Moment hierarchy for the transverse-field Ising ferromagnet on the bond-decorated hexagonal close-packed lattice, J = (−1, −1), h = 2

Spins 1/2 with Pauli matrices X, Y, Z sit on the infinite hexagonal close-packed lattice with an extra site on every bond. Its 3D cell has 14 sites (A1, A2, B1 to B6, C1 to C6), and B3(0,1,0) is B3 shifted by (0,1,0) cells. Each cell's 24 bonds form two symmetry classes:
class 1, J₁ = −1: A1–B3, A1–B3(0,1,0), A1–B4, A1–B4(1,1,0), A1–B6, A1–B6(−1,0,0), A2–B1, A2–B1(−1,0,0), A2–B2, A2–B2(1,1,0), A2–B5, A2–B5(0,−1,0) (making sheets)
class 2, J₂ = −1: A1–C1, A1–C2, A1–C3, A1–C4, A1–C5, A1–C6(−1,0,0), A2–C1(0,−1,1), A2–C2, A2–C3(1,0,1), A2–C4(0,−1,0), A2–C5(0,0,1), A2–C6 (making a connected net)
H = Σ J ZᵢZⱼ − h Σ Xᵢ counts each bond once, with h = 2. Bound the ground-state energy per site, e.

Bounds and proved ranges are rounded outwards (lower ends down, upper ends up). Gaps and percentages come from the printed numbers.

Let z₁, z₂ be the means of ⟨ZZ⟩ over each class and x(A), x(B), x(C) those of ⟨X⟩ over each letter's sites. Then e = −(6/7)z₁ − (6/7)z₂ − (2/7)x(A) − (6/7)x(B) − (6/7)x(C). Squares give a first bound. Products are symmetrized, so that anticommuting strings cancel, and a string outside H is bounded by ±1.
Call A1 site 0 and B3, B4, B6, B3(0,1,0), B6(−1,0,0), B4(1,1,0), C1, C2, C3, C4, C5, C6(−1,0,0) sites 1 to 12, with T₁ = Z₀Z₁+Z₀Z₂+Z₀Z₃+Z₀Z₄+Z₀Z₅+Z₀Z₆, T₂ = Z₀Z₇+Z₀Z₈+Z₀Z₉+Z₀Z₁₀+Z₀Z₁₁+Z₀Z₁₂ and T₃ = X₀. For V = −1.3 + 0.1 T₁ + 0.1 T₂ + T₃,
  0 ≤ V² = 1.69 − 0.26 T₁ − 0.26 T₂ − 2.6 T₃ + 0.01 T₁² + 0.02 T₁T₂ + 0.2 T₁T₃ + 0.01 T₂² + 0.2 T₂T₃ + T₃².
On average T₁ = 6z₁, T₂ = 6z₂, T₃ = x(A), T₁² ≤ 36, T₁T₂ ≤ 36, T₁T₃ = 0, T₂² ≤ 36, T₂T₃ = 0 and T₃² = 1, so −1.56 z₁ − 1.56 z₂ − 2.6 x(A) ≥ −4.13.
Call B1 site 0 and A2, A2(1,0,0) sites 1 to 2, with T₁ = Z₀Z₁+Z₀Z₂ and T₂ = X₀. For V = −1.3 + 0.4 T₁ + T₂,
  0 ≤ V² = 1.69 − 1.04 T₁ − 2.6 T₂ + 0.16 T₁² + 0.8 T₁T₂ + T₂².
On average T₁ = 2z₁, T₂ = x(B), T₁² ≤ 4, T₁T₂ = 0 and T₂² = 1, so −2.08 z₁ − 2.6 x(B) ≥ −3.33.
Call C1 site 0 and A1, A2(0,1,−1) sites 1 to 2, with T₁ = Z₀Z₁+Z₀Z₂ and T₂ = X₀. For V = −1.3 + 0.4 T₁ + T₂,
  0 ≤ V² = 1.69 − 1.04 T₁ − 2.6 T₂ + 0.16 T₁² + 0.8 T₁T₂ + T₂².
On average T₁ = 2z₂, T₂ = x(C), T₁² ≤ 4, T₁T₂ = 0 and T₂² = 1, so −2.08 z₂ − 2.6 x(C) ≥ −3.33.
Multiplying by 10/91, 30/91 and 30/91 and adding gives e ≥ −2.6495.

Any state bounds e from above. These repeat a unit along the given cell vectors, perhaps with commuting or disjoint gates on top, so that interval arithmetic can evaluate them on the infinite lattice.
optimized unit | repeated by | e ≤
14 unentangled spins | (1,0,0) (0,1,0) (0,0,1) | −2.4578
14 spins with 24 commuting gates exp(−iθSᶻSᶻ), one a bond, in local axes | (1,0,0) (0,1,0) (0,0,1) | −2.4603
one 15-site and one 13-site cluster | (1,2,0) (1,0,0) (0,0,1) | −2.4592
one 15-site and one 13-site cluster joined by four 4-site gates | (1,2,0) (1,0,0) (0,0,1) | −2.4600

The matrix ⟨P†Q⟩ over any list of operators is positive semidefinite in every state. A ground state averaged over symmetries keeps its energy, so entries can be equated under translations and 24 point operations, and many vanish or coincide by spin symmetries and time reversal. Optimizing over the remaining entries, or moments, is a semidefinite program, whose dual certificate is verified in interval arithmetic. Lists are centred on A1, B1 and C1, with 1 included, and reach is the sum of an operator's sites' distances from the centre, in bonds. For example, with A1, B3, C1, B4 as sites 0 to 3, the matrix's real part includes
P \ Q | Z₀ | Z₁ | Z₂ | Z₃ | iY₀
Z₀ | 1 | z₁ | z₂ | z₁ | x(A)
Z₁ | z₁ | 1 | ⟨Z₁Z₂⟩ | ⟨Z₁Z₃⟩ | 0
Z₂ | z₂ | ⟨Z₁Z₂⟩ | 1 | ⟨Z₁Z₂⟩ | 0
Z₃ | z₁ | ⟨Z₁Z₃⟩ | ⟨Z₁Z₂⟩ | 1 | 0
iY₀ | x(A) | 0 | 0 | 0 | 1

rung | operators added (how many at each centre) | moments | e ≥ | relative gap to −2.4603 | uncertified z₁, z₂, x(A), x(B), x(C) | seconds
1 | X, Y, Z to reach 1 (39+9+9); H's own bond strings to reach 1 (12+2+2) | 61 | −2.5122 | 2.1% | 0.65, 0.65, 0.41, 0.74, 0.74 | <0.1
2 | X, Y, Z to reach 2 (75+75+75); H's own bond strings to reach 3 (24+24+24) | 524 | −2.4796 | 0.78% | 0.66, 0.66, 0.33, 0.73, 0.73 | 0.2
3 | other Pauli strings on bonds to reach 1 (96+16+16) | 800 | −2.4649 | 0.19% | 0.67, 0.67, 0.28, 0.72, 0.72 | 0.5
4 | X, Y, Z to reach 4 (531+591+591) | 4105 | −2.4631 | 0.11% | 0.67, 0.67, 0.27, 0.72, 0.72 | 51

Starting from rung 3's −2.4649, each group of operators is either dropped or extended by one shell, and the extensions' gains were used to choose rung 4:
operators | e ≥ if dropped | next reach (how many) | moments | e ≥ if extended
X, Y, Z | −2.4831 | 3 (399+129+129) | 2150 | −2.4638
H's own bond strings | −2.4651 | 5 (156+46+46) | 1523 | −2.4648
other Pauli strings on bonds | −2.4796 | not run | – | –
Dropping X, Y, Z costs most, 0.0182 or 396% of that rung's gap. Of the extensions that were run, that of X, Y, Z gains most, 0.0011 or 24% of that rung's gap.

Rung 4 raises the −2.6495 worked out above to −2.4631, with a separate certificate that isn't printed. So −2.4631 ≤ e ≤ −2.4603, which is 0.0025 to 0.0053 below the unentangled state's −2.4578. Quantum Monte Carlo on 2016 sites at temperature 1/10 gives an uncertified −2.4610 ± 0.0004. Minimizing and maximizing a mean under rung 3 and e ≤ −2.4603 bounds it too.
symmetry-averaged mean | rung 4, uncertified | best trial state | proved range
z₁ | 0.669 | 0.673 | 0.597 to 0.731
z₂ | 0.669 | 0.673 | 0.597 to 0.731
x(A) | 0.267 | 0.250 | not run
x(B) | 0.723 | 0.720 | not run
x(C) | 0.723 | 0.720 | 0.660 to 0.784
ZZ on A1–A2 (2 steps) | 0.919 | not run | 0.840 to 0.964
ZZ on A1–A1(1,0,0) (2 steps) | 0.919 | not run | 0.841 to 0.964
ZZ on A1–B5 (3 steps) | 0.659 | not run | 0.575 to 0.727
ZZ on A1–C6 (3 steps) | 0.659 | not run | not run
ZZ on A1–A2(1,1,0) (4 steps) | 0.917 | not run | not run

At other values of h, rung 3 and a state with commuting gates, its repeating unit and angles chosen afresh for each row, give these bounds, beside some of the rung's uncertified means:
h | e ≥ | e ≤ | relative gap | x(A) | x(B) | x(C) | ZZ on A1–A2
0.5 | −1.7687 | −1.7685 | 0.011% | 0.04 | 0.24 | 0.24 | 1.00
1 | −1.9239 | −1.9233 | 0.031% | 0.10 | 0.45 | 0.45 | 0.99
1.5 | −2.1620 | −2.1602 | 0.083% | 0.18 | 0.61 | 0.61 | 0.97
2.5 | −2.8198 | −2.8099 | 0.35% | 0.41 | 0.81 | 0.81 | 0.81
3 | −3.2183 | −3.2011 | 0.54% | 0.57 | 0.88 | 0.88 | 0.63
4 | −4.1217 | −4.1075 | 0.35% | 0.86 | 0.97 | 0.97 | 0.17